A band-filling lower bound for the attractive Hubbard model on the chain of face-sharing octahedra at n = 11/9

Spin-½ electrons move on an infinite one-dimensional lattice with sites A, B and C in each cell. Each cell's bonds, with the far end's cell offset in brackets, are of two types:
  α (in triangles): A–B, A–C, B–C, with t = 1
  β (between triangles): A–B(1), A–C(1), B–A(1), B–C(1), C–A(1), C–B(1), with t = 0.5
Each site has six bonds.

  H = −Σ_bonds t T_ij + Σ_sites U d_i,

with T_ij = Σ_σ (c†_iσ c_jσ + h.c.), n_i = n_i↑ + n_i↓ and d_i = n_i↑ n_i↓. Here U = −1. There are n = 11/9 electrons per site, or 11/3 per cell, and e is the ground-state energy per site. How well does Pauli's principle for the Hubbard operators bound e?

Bounds are rounded outwards (lower ones down, upper ones up). Gaps and percentages come from the printed numbers.

All sites are equivalent, so a ground state averaged over lattice symmetries and spin rotations has ⟨n_iσ⟩ = 11/18. Split c_σ into ξ_σ = c_σ(1 − n_−σ) and η_σ = c_σ n_−σ. Their mean anticommutators are 7/18 and 11/18, with no cross term. On a site Σ_σ η†η = 2d and ξ†η = 0, so for any μ and λ, H − μN is a quadratic form in (ξ, η). Each level ε of the hopping matrix gives it the block [[ε − μ, ε − λ], [ε − λ, ε − μ − 0.5]]. Since 0 ≤ A†A ≤ {A, A†} for any sum A of these operators, the matching block of occupations lies between 0 and diag(7/18, 11/18). Its least energy f is the sum of the negative eigenvalues of that diagonal matrix times the form's block. They solve E² − τE + D = 0, with τ the product's trace and D its determinant. With both spins,
  e ≥ (11/9)μ + 2 avg f(ε),
where avg is the mean over the levels.

At wave number k the levels solve ε³ − (4.5 + 6 cos k + 1.5 cos 2k)ε + 5 + 7.5 cos k + 3 cos 2k + 0.5 cos 3k = 0. Let w sum the products of t over the walks of j steps from A to each site. By j:
    1: 1 on B, C; 0.5 on B(−1), C(−1), B(1), C(1). Σw² = 3.
    2: 3 on A; 2 on A(−1), A(1); 1.5 on B, C; 1 on B(−1), C(−1), B(1), C(1); 0.5 on A(−2), A(2); 0.25 on B(−2), C(−2), B(2), C(2). Σw² = 26.25.
    3: 7.5 on B, C; 5.625 on B(−1), C(−1), B(1), C(1); 5 on A; 3.75 on A(−1), A(1); 2.25 on B(−2), C(−2), B(2), C(2); 1.5 on A(−2), A(2); 0.375 on B(−3), C(−3), B(3), C(3); 0.25 on A(−3), A(3). Σw² = 317.625.
    4: 26.25 on A; 21.875 on B, C; 21 on A(−1), A(1); 17.5 on 4 sites; 10.5 on A(−2), A(2); 8.75 on 4 sites; 3 on A(−3), A(3); 2.5 on 4 sites; 0.375 on A(−4), A(4); 0.3125 on 4 sites. Σw² ≈ 4323.5.
The moment M_j = avg ε^j is (−1)^j w at the start, and M_2j = Σw². These and longer walks give M_1 = 0, M_2 = 3, M_3 = −5, M_4 = 26.25, M_5 = −78.75, M_6 = 317.625, M_7 = −1126.125 and M_8 ≈ 4323.5. Numbers marked ≈ are rounded from exact fractions, which the later steps use.

A site's |t| add up to 4, so x = ε/4 lies in [−1, 1], and any polynomial p(x) ≤ f there gives a bound. It suffices that p ≤ 0, p ≤ τ and p² − τp + D ≥ 0, which exact root isolation confirms. The mean of x^j is M_j/4^j, shown rounded where it is long.
  μ = 0.1, λ = 0.3: τ = ε − 73/180, D = −(77/3240)ε − 77/10800, p = −2.249x² + 2.419x − 0.684, and 11/90 + 2(−0.684 − 2.249 × 0.1875) gives e ≥ −2.0892.
  μ = 0.7, λ = 0.9: τ = ε − 181/180, D = −(77/3240)ε + 77/10800, p = −1.861x⁴ − 3.484x³ − 1.829x² + 3.815x − 1.011, and 77/90 + 2(−1.011 − 1.829 × 0.1875 − 3.484 × (−0.078125) − 1.861 × 0.10254) gives e ≥ −1.6896.
  μ = 0.6, λ = 0.9: τ = ε − 163/180, D = (77/3240)ε − 77/2160, p = 2.665x⁶ + 3.412x⁵ − 2.362x⁴ − 4.846x³ − 1.826x² + 3.9x − 0.944, and 11/15 + 2(−0.944 − 1.826 × 0.1875 − 4.846 × (−0.078125) − 2.362 × 0.10254 + 3.412 × (−0.076904) + 2.665 × 0.077545) gives e ≥ −1.6782.
For the last, with each entry rounded from its exact value:
ε | τ | D | roots | f | p
−4 | −4.906 | −0.131 | −4.932, 0.027 | −4.932 | −4.933
−3 | −3.906 | −0.107 | −3.933, 0.027 | −3.933 | −3.934
−2 | −2.906 | −0.083 | −2.934, 0.028 | −2.934 | −2.957
−1 | −1.906 | −0.059 | −1.936, 0.031 | −1.936 | −1.969
0 | −0.906 | −0.036 | −0.943, 0.038 | −0.943 | −0.944
1 | 0.094 | −0.012 | −0.072, 0.166 | −0.072 | −0.164
2 | 1.094 | 0.012 | 0.011, 1.083 | 0 | −0.056
3 | 2.094 | 0.036 | 0.017, 2.077 | 0 | −0.554
4 | 3.094 | 0.059 | 0.019, 3.075 | 0 | −0.001

Upper bounds come from trial states. Uncorrelated sites, filled at random so as to minimize just the on-site terms, have energy −11/18. A BCS state (on-site pair amplitudes up to 0.05) gives e ≤ −1.5615. Matrix-product states of bond dimension 16, 40 and 100 give e ≤ −1.5065, −1.5437 and −1.5660. A gap is the distance from a lower bound to −1.5660, relative to the energy −11/18 + 1.5660 ≈ 0.9549 gained over the uncorrelated sites.

Higher degrees use longer walks:
highest degree allowed | μ | λ | lower bound | gap | seconds
2 | 0.1 | 0.3 | −2.0892 | 55% | 0.2
4 | 0.7 | 0.9 | −1.6896 | 13% | 0.2
6 | 0.6 | 0.9 | −1.6782 | 12% | 0.2
8 | 0.44 | 0.68 | −1.6405 | 7.8% | 0.3
12 | 0.48 | 0.72 | −1.6183 | 5.5% | 0.3
16 | 0.46 | 0.7 | −1.6152 | 5.2% | 0.5
24 | 0.47 | 0.71 | −1.6097 | 4.6% | 2

Bounding the two parts of H separately gives −1.1968 for the free band (at degree 24) and −11/18 for the on-site term, or −1.8080 together, a gap of 25%. The table's last row closes 82% of that. With λ = μ, so that no multiple of ξ†η = 0 is added to H − μ Σ c†c, degree 24 gives −1.6868 in place of −1.6097.

Anderson's bound instead spreads one cell of H − μN over equivalent terms of an operator h on the sites A0 B0 C0 A1 B1 C1, numbered from 1, and takes its lowest level over all particle numbers. Sites are named by position, so B1 is site B of cell 1. The best weights, at μ = −0.41, round to
  h = −3(T_12 + T_13 + T_23 + T_45 + T_46 + T_56)/6 − 3(T_15 + T_16 + T_24 + T_26 + T_34 + T_35)/6 − 3(d_1 + d_2 + d_3 + d_4 + d_5 + d_6)/6 + 1.23(n_1 + n_2 + n_3 + n_4 + n_5 + n_6)/6.
With 0, 1, 2, … electrons the lowest levels are about 0.00, −1.80, −3.68, −3.57, −3.717, −3.59, −3.734, −3.60, −3.738, −2.85, −2.14, −1.25, −0.54. The proved minimum gives e ≥ [−3.7384 − 0.41 × 11/3]/3 ≥ −1.7473. A separate certificate, not shown, has less rounded coefficients, and its own minimum over all particle numbers gives −1.7469.
Below, U varies, and new upper bounds are from mean-field states.
U | separate parts | degree 24 | cluster | upper bound
−0.25 | −1.3496 | −1.2928 | −1.4339 | −1.2810
−0.5 | −1.5023 | −1.3939 | −1.5363 | −1.3744
−1 | −1.8080 | −1.6097 | −1.7469 | −1.5660
−2 | −2.4190 | −2.0823 | −2.1900 | −1.9661
−4 | −3.6412 | −3.1195 | −3.1574 | −2.9522
The cluster never beats the degree-24 bound here.

Result: −1.6097 ≤ e ≤ −1.5660, a gap of 4.6%. The lower bound comes from band filling at degree 24, by a separate certificate that is not shown.